Jaynes–Cummings–Hubbard model on the plane of coupled ladders at filling 1

Each site of the infinite plane of coupled ladders (a square lattice whose horizontal bonds are, column by column, rungs and links) holds any number of photons a, and one two-level atom with lowering operator σ, so that n = a†a + σ†σ counts excitations. A site has 2 leg bonds, 1 rung bond and 1 link bond.
H = −Σ_leg K_ij − ½ Σ_rung K_ij − ½ Σ_link K_ij + Σ u_i, with K_ij = a_i†a_j + h.c. and u = −15σ†σ − 30(a†σ + σ†a).
Bound e, the lowest energy per site at mean density ⟨n⟩ = 1.

Bounds and percentage ranges are rounded outwards (lower ends down, upper ends up), and the tail's coefficients down. Gaps and other percentages come from the printed numbers.

Anderson's bound writes H as a sum of overlapping cluster Hamiltonians h, each at least its lowest level. A chemical potential handles the density: replacing u by v = u + 16.2n shifts e by 16.2. Each h conserves N = Σ n, so small N can be diagonalized (levels at or near the minimum are rounded down, to certified floors). For the tail of large N, h is bounded by a sum of one-site floors, since ±K_ij ≤ n_i + n_j, and a tangent to the lower polariton, −15/2 − √(225/4 + 900n), gives u ≥ −2809/91 − (900/91)n.
A leg bond has h = −K₁₂ + (1/3)(v₁ + v₂). On |σ, σ⟩, |a, σ⟩, |a, a⟩, |aσ, 0⟩, |a², 0⟩ (symmetrized) it is [0.8, −10√2, 0, 0, 0; −10√2, 5.8, −10√2, −1, 0; 0, −10√2, 10.8, 0, −2; 0, −1, 0, 5.8, −10√2; 0, 0, −2, −10√2, 10.8]. For N = 0…5 the lowest levels are 0, −7.798, −14.93238, −14.9127, −14.3077, −13.263. For whole n the floor is (502/455)n − 10.29 ≥ n − 10.29 on each end, so h ≥ N − 20.58, which is at least −14.58 from N = 6 on.
A rung bond has 1/2 times the h of a leg bond.
A link bond has 1/2 times the h of a leg bond.
So e ≥ −16.2 − 14.93238 + 1/2 × (−7.46619) + 1/2 × (−7.46619) ≥ −38.5986.

For the star of bonds around a site, let h be 0.79u + 20.82n at the centre, plus the mean of 0.11u + 4.18n − K over its 2 leg neighbours, plus 0.05u + 1.75n − 0.25K for its rung neighbour, plus 0.05u + 1.75n − 0.25K for its link neighbour. For N = 0…8 the lowest levels are 0, −9.5553, −9.7359, −9.9072, −9.9614, −9.98406, −8.8829, −7.7519, −6.5474, and none is below −5.3111 from there to N = 20. For whole n the floor is 11.506n − 24.386 ≥ n − 24.386 on the centre, 1.046n − 1.6978 ≥ n − 1.6978 on each of 2 tips, (183/182)n − 1.5435 ≥ n − 1.5435 on one tip and (183/182)n − 1.5435 ≥ n − 1.5435 on one tip, so h ≥ N − 30.8686, which is at least −9.8686 from N = 21 on. The stars add up to H with u replaced by u + 28.5n, so e ≥ −28.5 − 9.98406 ≥ −38.4841.

Trial states bound e from above. The best Gutzwiller product of one-site states that was found has n = 1. On-site energy −38.42329 and hopping 0 give e ≤ −38.4232. Products of clusters of 2 sites, holding 1/2 of the leg bonds, give −38.4428. Those of 4 sites, holding 3/4 of the leg bonds, give −38.4527. A pair gas starts from n = 1 everywhere, each site in its lowest state, with energy −38.4233. Exciting a bond to the normalized first-order correction to its two sites costs Δ = 26.35, with matrix element τ = 1.016, 0.5082 and 0.5082 on leg, rung and link bonds. Let ψ be the square root of a distribution that excites disjoint bonds with weight y² each, y = 0.038, 0.019 and 0.019. As ψ ≥ 0 and no off-diagonal element of H is positive, other hops can be dropped, and a bond that is excited with probability w adds at most w(Δ − 2τ/y). The monomer–dimer recursion gives w ≥ 0.001435, 0.0003585 and 0.0003585. With 1, 1/2 and 1/2 bonds per site that adds at most −0.0486, so e ≤ −38.4719.

In the table, a cluster's bonds first have equal weights within a class, each with its share of its ends. Then each u, n and bond gets its own weight. The chemical potential is optimized for every entry. Sectors up to the listed N (lower for a row's smaller clusters) are certified one by one, on symmetric states, which hold the lowest level by Perron–Frobenius. An asterisk means that the tail's floor is reached, so a higher N could do better. Gaps from the reweighted bounds to −38.4719 are relative to T = 0.0959, the size of the retained hopping energy in the pair gas.
clusters | sites | N ≤ | states in the largest sector | e ≥ (equal) | e ≥ (reweighted) | gap | seconds
bonds | 2, 2, 2 | 18 | 37 | −38.5986 | −38.5986 | 132% | 0.3
pairs of adjacent bonds of one class + rung bonds + link bonds | 3, 2, 2 | 15 | 466 | −38.5609 | −38.5461* | 77% | 1
4-rings | 4, 4 | 12 | 1186 | −38.5225 | −38.5225 | 53% | 1
stars | 5 | 19 | 92702 | −38.5004 | −38.4836* | 12% | 68

For the stars, leaving the weights of n or of u unoptimized gives −38.4946 or −38.5004. With all weights free, also making equivalent sites agree on every P(n) up to n = 4 gives −38.4798. Thus −38.4798 ≤ e ≤ −38.4719, and the Gutzwiller bound is too high by 50% to 60% of T.

With the hopping scaled by s, using reweighted 4-rings (the Gutzwiller bound stays at −38.4232):
s | e ≥
1/4 | −38.4295
1/2 | −38.4479
3/4 | −38.4788
5/4 | −38.5792
3/2 | −38.6496
2 | −38.8335
As e is concave in s, the true hopping energy at s = 1 is at least (−38.6496 + 38.4719)/0.5 = −0.3554 and at most (−38.4719 + 38.4295)/0.75 < −0.0565.